Building a superpotential for the Lennard-Jones (6,3) potential in two dimensions, one function at a time

In the continuum in two dimensions, H = −∇² + V(r) (ħ = 1, mass ½), with V(r) = 30(1/r⁶ − 2/r³). Bound the lowest level E with m = 0 and with |m| = 2 by factorizing H. Errors are relative to the binding energy.

Bounds are rounded outwards (lower ones down, upper ones up). Errors come from the printed numbers, unless stated otherwise.

For m = 0 and any φ(r), let A = d/dr − 1/(2r) + φ. On reduced radial functions H = A†A + L, where L = V + φ′ + φ/r − φ², so E ≥ inf L (Barta), as A†A ≥ 0. If the solution of Au = 0 has a finite norm and energy, it gives the upper bound ⟨L⟩. Maximizing inf L is a convex problem. Of 30 candidate terms, each step adds the one that does best and can be rounded and proved in interval arithmetic, with near ties going to the shorter formula. A few of the others, picked by rank, are compared with it, using unrounded and uncertified optima. The tables give each step's bounds, L at a few radii, and the time to round and prove the lower bound. Errors are measured from the middle of the node count's interval.

1. Alone, e^(−5r) leaves an error of 58%. Using r e^(−5r) instead would make it 1.2 times as large, and using 1/r³ instead would make it 1.3 times as large. With φ = −288e^(−5r), L = 30/r⁶ − 60/r³ − 288e^(−5r)/r + 1440e^(−5r) − 82944e^(−10r) ≥ −26.1, tightest at r ≈ 1.0.
2. Adding r e^(−0.04r²) removes 87% of the error. That gain would be 99% as large with r/(25 + r²), 83% with e^(−0.2r) and 65% with 1/r³. With φ = −446e^(−5r) + 1.9r e^(−0.04r²), L = 30/r⁶ − 60/r³ + 3.8e^(−0.04r²) − 0.152r²e^(−0.04r²) − 3.61r²e^(−0.08r²) − 446e^(−5r)/r + 2230e^(−5r) + 1694.8r e^(−r(5 + 0.04r)) − 198916e^(−10r) ≥ −17.8, tightest at r ≈ 1.2.
3. Adding r e^(−5r) removes 58% of the error. That gain would be 57% as large with r e^(−r²), 40% with 1/r and 34% with r/√(0.04 + r²). With φ = −278e^(−5r) + 1.91r e^(−0.04r²) − 210r e^(−5r), L = 30/r⁶ − 60/r³ + 3.82e^(−0.04r²) − 0.1528r²e^(−0.04r²) − 3.6481r²e^(−0.08r²) − 278e^(−5r)/r + 970e^(−5r) + 1050r e^(−5r) + 1061.96r e^(−r(5 + 0.04r)) + 802.2r²e^(−r(5 + 0.04r)) − 77284e^(−10r) − 116760r e^(−10r) − 44100r²e^(−10r) ≥ −17.08, tightest at r ≈ 0.83 and 1.2.
4. Adding r/√(25 + r²) removes 43% of the error. That gain would be 92% as large with r e^(−0.25r²). With φ = −195e^(−5r) + 2.9r e^(−0.04r²) − 309r e^(−5r) − 4.02r/√(25 + r²), φ′ = 975e^(−5r) + (2.9 − 0.232r²)e^(−0.04r²) + 309(5r − 1)e^(−5r) − 100.5/(25 + r²)^(3/2) and L ≥ −16.86, tightest at r ≈ 0.87 and 1.2.

A validated node count gives −16.567 < E < −16.566.
step | lower | error | upper | error | L(0.8) | L(0.99) | L(1.2) | L(1.5) | L(2) | time
1 | −26.1 | 58% | u ∉ L² | – | −10.8 | −26.0 | −22.2 | −14.5 | −7.0 | 10 ms
2 | −17.8 | 7.4% | u ∉ L² | – | −13.2 | −15.7 | −17.8 | −16.5 | −14.6 | 40 ms
3 | −17.08 | 3.1% | u ∉ L² | – | −16.95 | −16.83 | −17.05 | −15.91 | −14.55 | 50 ms
4 | −16.86 | 1.8% | u ∉ L² | – | −15.99 | −16.65 | −16.85 | −16.42 | −15.76 | 0.1 s

Refitting without one term multiplies the final unrounded error by 4.2 (e^(−5r)), 12 (r e^(−0.04r²)), 4.1 (r e^(−5r)) and 1.7 (r/√(25 + r²)). At step 4 the dual optimum (uncertified), the lowest-energy distribution that these terms can't rule out, puts probabilities 0.1767, 0.7715, 0.0497 and 0.0021 at r ≈ 0.8699, 1.236, 2.942 and 218.1. Its ⟨r⟩ ≈ 1.71 and ⟨V⟩ ≈ −22.0 compare with the true 1.23 and −21.9.

For |m| = 2, L = V + φ′ + 5φ/r − φ².

1. Alone, r e^(−0.04r²) leaves an error of 59%. Using r e^(−0.2r) instead would make it about the same, and using r/(25 + r²) instead would make it 1.1 times as large. With φ = 2.4r e^(−0.04r²), L = 30/r⁶ − 60/r³ + 14.4e^(−0.04r²) − 0.192r²e^(−0.04r²) − 5.76r²e^(−0.08r²) ≥ −21.8, tightest at r ≈ 1.0.
2. Adding e^(−5r) removes 52% of the error. That gain would be 66% as large with r e^(−5r). With φ = 2.2r e^(−0.04r²) − 285e^(−5r), L = 30/r⁶ − 60/r³ + 13.2e^(−0.04r²) − 0.176r²e^(−0.04r²) − 4.84r²e^(−0.08r²) − 1425e^(−5r)/r + 1425e^(−5r) + 1254r e^(−r(5 + 0.04r)) − 81225e^(−10r) ≥ −17.6, tightest at r ≈ 0.98.
3. Adding r e^(−0.25r²) removes 94% of the error. That gain would be 97% as large with r/(4 + r²). With φ = 1.85r e^(−0.04r²) − 377e^(−5r) + 1.434r e^(−0.25r²), φ′ = 0.074(25 − 2r²)e^(−0.04r²) + 1885e^(−5r) + 0.717(2 − r²)e^(−0.25r²) and L ≥ −13.93, tightest at r ≈ 0.77, 1.2 and 2.7.

A validated node count gives −13.677 < E < −13.676.
step | lower | error | upper | error | L(0.8) | L(1) | L(1.2) | L(1.5) | L(2) | time
1 | −21.8 | 59% | u ∉ L² | – | 7.7 | −21.7 | −18.7 | −13.2 | −12.1 | 20 ms
2 | −17.6 | 29% | u ∉ L² | – | −8.8 | −17.5 | −15.1 | −11.3 | −10.3 | 30 ms
3 | −13.93 | 1.9% | u ∉ L² | – | −13.82 | −13.46 | −13.91 | −13.60 | −13.49 | 70 ms

At step 3 the dual optimum (uncertified), the lowest-energy distribution that these terms can't rule out, puts probabilities 0.0510, 0.9054 and 0.0436 at r ≈ 0.7824, 1.218 and 2.765. Its ⟨r⟩ ≈ 1.26 and ⟨V⟩ ≈ −21.6 compare with the true 1.26 and −21.3.